Temple's bound by hand for the lowest S level of charges −2, −3, +9 with masses 4, 1, 20

Particles 1, 2 and 3 have charges −2, −3, +9 and masses 4, 1, 20, and move in continuous space. With ħ = 1,
H = p₁²/8 + p₂²/2 + p₃²/40 − 18/r₁ − 27/r₂ + 6/r₁₂,
where r₁ and r₂ are measured from particle 3 and p₃ = −p₁ − p₂.
The S sector has L = 0 and even parity. Its continuum starts at E∞ = −540, the 1s energy of the pair (1, 3), whose reduced mass is 10/3. Enclose its lowest level E₁ with a single exponential, relative to the binding energy B = E∞ − E₁.

Bounds are rounded outwards (lower ones down, upper ones up). Gaps and the final percentages come from the printed numbers.

Removing the recoil. Particle 3's kinetic energy and a share of particle 1's attraction form a hydrogenic problem, so p₃²/40 − 3/r₁ ≥ −20 × 3²/2. That leaves an atom with a fixed centre:
H ≥ H′ = p₁²/8 + p₂²/2 − 15/r₁ − 27/r₂ + 6/r₁₂ − 90

The next level. Removing the positive term 6/r₁₂ lowers the first levels to −904.5 (1s1s), −631.1… (1s2s) and −580.5 (1s3s). On 1s1s and 1s2s, r₁₂ has the matrix D ≈ [0.06208, −0.01945; −0.01945, 0.2240], and by Cauchy–Schwarz 1/r₁₂ is at least the operator that is D⁻¹ on them and 0 elsewhere (Bazley's projection). Adding 6D⁻¹ to their energies gives [−805.1, 8.6; 8.6, −603.6], with eigenvalues −805.5 and −603.2. 1s3s and the higher states stay put, so, rounding down, E₂ ≥ −604. With no level in between, (H − E₁)(H + 604) ≥ 0, which is Temple's E₁ ≥ ⟨H⟩ − σ²/(−604 − ⟨H⟩) for a state with ⟨H⟩ < −604 and variance σ².

An uncorrelated function. Take φ = exp(−59.5r₁ − 23.5r₂), with θᵢ the angle at particle i:
Hφ/φ ≈ −820.97 − 0.15/r₁ − 2.325/r₂ + 6/r₁₂ − 69.9125 cos θ₃.
Here ⟨1/r₁⟩ = 59.5, ⟨1/r₂⟩ = 23.5, ⟨1/r₁₂⟩ ≈ 20.27 and ⟨cos θ₃⟩ = 0, so ⟨H⟩ ≈ −820.97 − 8.93 − 54.64 + 121.62 = −762.92, which rounds up to −762.9. Also ⟨1/r₁₂²⟩ ≈ 727.5, ⟨1/r₁²⟩ = 7080.5, ⟨1/(r₁r₁₂)⟩ ≈ 1286, ⟨1/r₂²⟩ = 1104.5, ⟨1/(r₂r₁₂)⟩ ≈ 679.7, ⟨cos² θ₃⟩ = 1/3 and ⟨cos θ₃/r₁₂⟩ ≈ 3.419. The covariances of 1/r₁, 1/r₂, 1/r₁₂ and cos θ₃ are
[3540, 0, 79.94, 0; 0, 552.3, 203.4, 0; 79.94, 203.4, 316.6, 3.419; 0, 0, 3.419, 0.3333].
Weighted by the coefficients in Hφ/φ, the diagonal gives 80 + 2986 + 11398 + 1629 and the cross terms −8687, so σ² ≈ 7410. Subtracting 7410/158.9 gives −809.6 ≤ E₁ ≤ −762.9.

A correlated function. Take φ = exp(−59.5r₁ − 24.5r₂ + 2.25r₁₂):
Hφ/φ ≈ −849.333 − 0.15/r₁ − 1.275/r₂ + 3.1875/r₁₂ + 33.46875 cos θ₁ + 55.125 cos θ₂ − 72.8875 cos θ₃.
Here ⟨1/r₁⟩ ≈ 58.6928, ⟨1/r₂⟩ ≈ 22.5397, ⟨1/r₁₂⟩ ≈ 19.0952, ⟨cos θ₁⟩ ≈ 0.358744, ⟨cos θ₂⟩ ≈ 0.871234 and ⟨cos θ₃⟩ ≈ −0.0329458, so ⟨H⟩ ≈ −849.333 − 8.804 − 28.738 + 60.866 + 12.007 + 48.027 + 2.401 = −763.574, which rounds up to −763.57. The covariances of 1/r₁, 1/r₂, 1/r₁₂, cos θ₁, cos θ₂ and cos θ₃ are
[3470, −7.14, 77.8, −6.31, 3.17, 0.579; −7.14, 520, 189, 3.17, −2.73, 0.103; 77.8, 189, 276, −0.743, −1.81, 3.17; −6.31, 3.17, −0.743, 0.292, −0.0303, −0.257; 3.17, −2.73, −1.81, −0.0303, 0.0614, −0.0459; 0.579, 0.103, 3.17, −0.257, −0.0459, 0.331].
Weighted by the coefficients in Hφ/φ, the diagonal gives 78 + 845 + 2804 + 327 + 187 + 1758 and the cross terms −2214, so σ² ≈ 3790. Subtracting 3790/159.57 gives −787.4 ≤ E₁ ≤ −763.57.

For scale, a separate calculation with 91 Hylleraas terms gives −765.9744 ≤ E₁ ≤ −765.9721, whose upper end gives B ≈ 226. These are several choices of exp(−αr₁ − βr₂ + γr₁₂), some tuned on a coarse grid:
choice | α, β, γ | E₁ ≤ | σ² | E₁ ≥ | gap/B
hydrogenic | 60, 180/7, 0 | −756.4 | 11500 | −831.9 | 0.33
tuned for ⟨H⟩ at γ = 0 | 59, 21.5, 0 | −764.6 | 8440 | −817.2 | 0.23
tuned for Temple at γ = 0 | 59.5, 23.5, 0 | −762.9 | 7410 | −809.6 | 0.21
tuned for ⟨H⟩ | 59, 22, 0.4 | −764.69 | 7060 | −808.7 | 0.19
tuned for Temple | 59.5, 24.5, 2.25 | −763.57 | 3790 | −787.4 | 0.11
exact cusps | 60, 180/7, 4.8 | −760.0 | 7460 | −807.9 | 0.21

One more term, ψ = (1 + t f) exp(−59.5r₁ − 24.5r₂ + 2.25r₁₂), with t chosen for the lower bound:
f | t | E₁ ≤ | σ² | E₁ ≥ | gap/B
r₁₂² | −10 | −762.0 | 3340 | −783.2 | 0.094
r₁r₂ cos θ₃ | 40 | −765.2 | 1850 | −776.7 | 0.051
(r₁ − r₂)² | 7 | −763.99 | 3350 | −785.0 | 0.093
r₂² | 19 | −762.5 | 3530 | −784.8 | 0.099
The table leaves out f = r₁₂, r₁r₂, r₁, r₂ and (r₁₂ − r₂), each of which removes under 3% of the lower bound's error. For f = r₁r₂ cos θ₃, in Lehmann's form, E₁ ≥ −604 + ‖(H + 604)ψ‖²/⟨ψ|H + 604|ψ⟩ ≈ −604 − (29250 − 73.35t + 0.8893t²)/(159.6 + 0.07041t − 0.001082t²), which at t = 40 is at least −776.7.

Measured from −765.9721, that function's upper bound is 0.34% of B higher and its lower bound 4.7% lower, against 61% without repulsion. Bazley's small matrix itself gives E₁ ≥ −806, which is 18% lower.